Order of two Bloch levels at Γ in a body-centred orthorhombic lattice with space group Ibam

A particle in the infinite continuum has H = −∇² + V, with

V = −4 C₁ − 5 C₂
C₁ = cos x cos y
C₂ = sin x sin 2y cos z

The coordinates are the phases bᵢ·r of the conventional cell's reciprocal basis, so ∇² = ∂x² + 1.5∂y² + 0.5∂z², with energies in units of ħ²b₁²/2m. Reciprocal vectors G = (h, j, l) have integer entries with h + j + l even, and |G|² = h² + 1.5j² + 0.5l².

At Bloch vector k = (0, 0, 0), sector A is even under (x, y, z) → (−x, y, z + π), and odd under (x, y, −z) and (x, −y, z + π). Sector B is even under (−x, y, z + π) and (x, y, −z), and odd under (x, −y, z + π). Bound their lowest levels, E_A and E_B, and Δ = E_B − E_A.

Bounds are rounded outwards (lower ones down, upper ones up). Percentages, and bounds on Δ for this V, come from the printed numbers.

Term by term V ≥ −(4×1 + 5×1) = −9, and subdividing the cell proves V ≥ v = −5.81.

Sector A has symmetrized waves of kinetic energy 1.5, 4.5, 5.5, …, of which eleven are needed.

function | kinetic energy t | mean square
f₁ = sin x sin z | 1.5 | 1/4
f₂ = cos x sin y sin 2z | 4.5 | 1/8
f₃ = sin 2x cos y sin z | 6 | 1/8
f₄ = sin x cos 2y sin z | 7.5 | 1/8
f₅ = sin 2y sin 2z | 8 | 1/4
f₆ = sin 3x sin z | 9.5 | 1/4
f₇ = cos 2x sin 2y sin 2z | 12 | 1/8
f₈ = cos 3x sin y sin 2z | 12.5 | 1/8
f₉ = sin 3x cos 2y sin z | 15.5 | 1/8
f₁₀ = cos x sin 3y sin 2z | 16.5 | 1/8
f₁₁ = cos 3x sin 3y sin 2z | 24.5 | 1/8

C₁f₁ = (1/2) f₃
C₂f₁ = (1/4) f₅ − (1/4) f₇
Vf₁ = −2 f₃ − 1.25 f₅ + 1.25 f₇
C₁f₃ = (1/4) f₁ + (1/4) f₄ + (1/4) f₆ + (1/4) f₉
C₂f₃ = (1/8) f₂ − (1/8) f₈ + (1/8) f₁₀ − (1/8) f₁₁
Vf₃ = −f₁ − 0.625 f₂ − f₄ − f₆ + 0.625 f₈ − f₉ − 0.625 f₁₀ + 0.625 f₁₁

So f₁ has energy θ = 1.5, and squared couplings (after normalization) w₃ = 2²/2 = 2, w₅ = 1.25² = 1.5625 and w₇ = 1.25²/2 = 0.78125. Orthogonal to f₁ and f₃, H ≥ t + v ≥ 4.5 − 5.81 = −1.31. So E = −1.38 is a lower bound if the Schur complement of H − E on f₁ and f₃ is nonnegative. Each other function lowers that by at most the product of its couplings over t + v − E, which leaves 1/4 × [[a, b], [b, c]], with
a = 2.88 − 1.5625/3.57 − 0.78125/7.57 ≥ 2.339
c = 3.69 − 0.1953125/0.07 − 0.5/3.07 − 1/5.07 − 0.1953125/8.07 − 0.5/11.07 − 0.1953125/12.07 − 0.1953125/20.07 ≥ 0.444
b = −1
As a > 0 and ac ≥ b², E_A ≥ −1.38. From above, f₁ + u f₃ has energy (1.5 − 2 u + 3 u²)/(1 + 0.5 u²), and u = 0.41 gives E_A ≤ 1.10.

Sector B starts at t = 1.5, 2.5, 4.5, …, of which nine are needed.

function | t | mean square
g₁ = sin x cos z | 1.5 | 1/4
g₂ = cos x sin y | 2.5 | 1/4
g₃ = sin 2x cos y cos z | 6 | 1/8
g₄ = sin 2y | 6 | 1/2
g₅ = sin 2y cos 2z | 8 | 1/4
g₆ = cos 2x sin 2y | 10 | 1/4
g₇ = cos 2x sin 2y cos 2z | 12 | 1/8
g₈ = cos x sin 3y | 14.5 | 1/4
g₉ = sin x cos 4y cos z | 25.5 | 1/8

C₁g₁ = (1/2) g₃
C₂g₁ = (1/4) g₄ + (1/4) g₅ − (1/4) g₆ − (1/4) g₇
Vg₁ = −2 g₃ − 1.25 g₄ − 1.25 g₅ + 1.25 g₆ + 1.25 g₇
C₁g₄ = (1/2) g₂ + (1/2) g₈
C₂g₄ = (1/2) g₁ − (1/2) g₉
Vg₄ = −2.5 g₁ − 2 g₂ − 2 g₈ + 2.5 g₉

Here θ = 1.5, and w₃ = 2²/2 = 2, w₄ = 1.25²×2 = 3.125, w₅ = 1.25² = 1.5625, w₆ = 1.25² = 1.5625 and w₇ = 1.25²/2 = 0.78125. Keeping g₁ and g₄, with E = −3.55 below 2.5 − 5.81:
a = 5.05 − 2/3.74 − 1.5625/5.74 − 1.5625/7.74 − 0.78125/9.74 ≥ 3.96
c = 19.1 − 4/0.24 − 4/12.24 − 3.125/23.24 ≥ 1.972
b = −2.5
As a > 0 and ac ≥ b², E_B ≥ −3.55. From above, g₁ + u g₄ has energy (1.5 − 5 u + 12 u²)/(1 + 2 u²), and u = 0.24 gives E_B ≤ 0.89.

So far −4.65 ≤ Δ ≤ 2.27, which leaves the order open. Now let P project on a sector's n functions of least kinetic energy, listed above or not. Ritz's upper bound ignores the rest. Schur's lower bound keeps the couplings to them, but lowers V to −5.81 among them. Aronszajn's lowers W = V + 5.81 ≥ 0 to WP(PWP)⁻¹PW, and also bounds the second level, which Temple's inequality needs.

sector | n | Ritz (upper) | Schur | Aronszajn | Temple | (upper − best lower)/splitting | time
A | 1 | 1.50 | −1.32 | −1.32 | no bound | 367% | 4 ms
A | 3 | 1.50 | −1.07 | −0.60 | no bound | 273% | 5 ms
A | 7 | 0.80 | 0.64 | 0.66 | 0.36 | 18% | 4 ms
A | 16 | 0.739 | 0.711 | 0.714 | 0.616 | 3.3% | 7 ms
A | 36 | 0.7226 | 0.7199 | 0.7200 | 0.7014 | 0.34% | 9 ms
A | 80 | 0.720473 | 0.720433 | 0.720434 | 0.719886 | 0.0051% | 18 ms
A | 178 | 0.72043842 | 0.72043834 | 0.72043834 | 0.72043660 | 1.0×10⁻⁵% | 62 ms
B | 1 | 1.50 | −3.32 | −3.32 | no bound | 627% | 5 ms
B | 3 | 1.50 | −2.14 | −1.24 | no bound | 356% | 4 ms
B | 7 | 0.32 | −0.66 | −0.38 | −2.56 | 91% | 6 ms
B | 16 | 0.019 | −0.083 | −0.070 | −0.649 | 12% | 5 ms
B | 36 | −0.026 | −0.056 | −0.053 | −0.319 | 3.5% | 10 ms
B | 80 | −0.04847 | −0.04884 | −0.04883 | −0.05580 | 0.047% | 20 ms
B | 179 | −0.04878969 | −0.04879024 | −0.04879023 | −0.04881063 | 7.0×10⁻⁵% | 62 ms

Hence −0.76922865 ≤ Δ ≤ −0.76922803, and B is lower. Among all the levels at this k (uncertified), E_A is band 8 and E_B is band 4.

First-order perturbation theory gives Δ = 0, missing the splitting. Second order gives 1.5 − 2/4.5 − 1.5625/6.5 − 0.78125/10.5 ≈ 0.7408 for A, which is provably too high, by about 2.6% of |Δ|. For B it gives 1.5 − 5.125/4.5 − 1.5625/6.5 − 1.5625/8.5 − 0.78125/10.5 ≈ −0.1375, which is provably too low, by about 12% of |Δ|.

By Hellmann–Feynman, ⟨C⟩ is a level's slope in that term's amplitude. Every term has mean 0 in f₁ and g₁. The means in the converged states are uncertified, and the last column is proved.

term | mean in state A | in state B | Δ without the term
C₁ | 0.22 | 0.24 | [−0.719, −0.718]
C₂ | 0.14 | 0.36 | [−0.000001, 0.000001]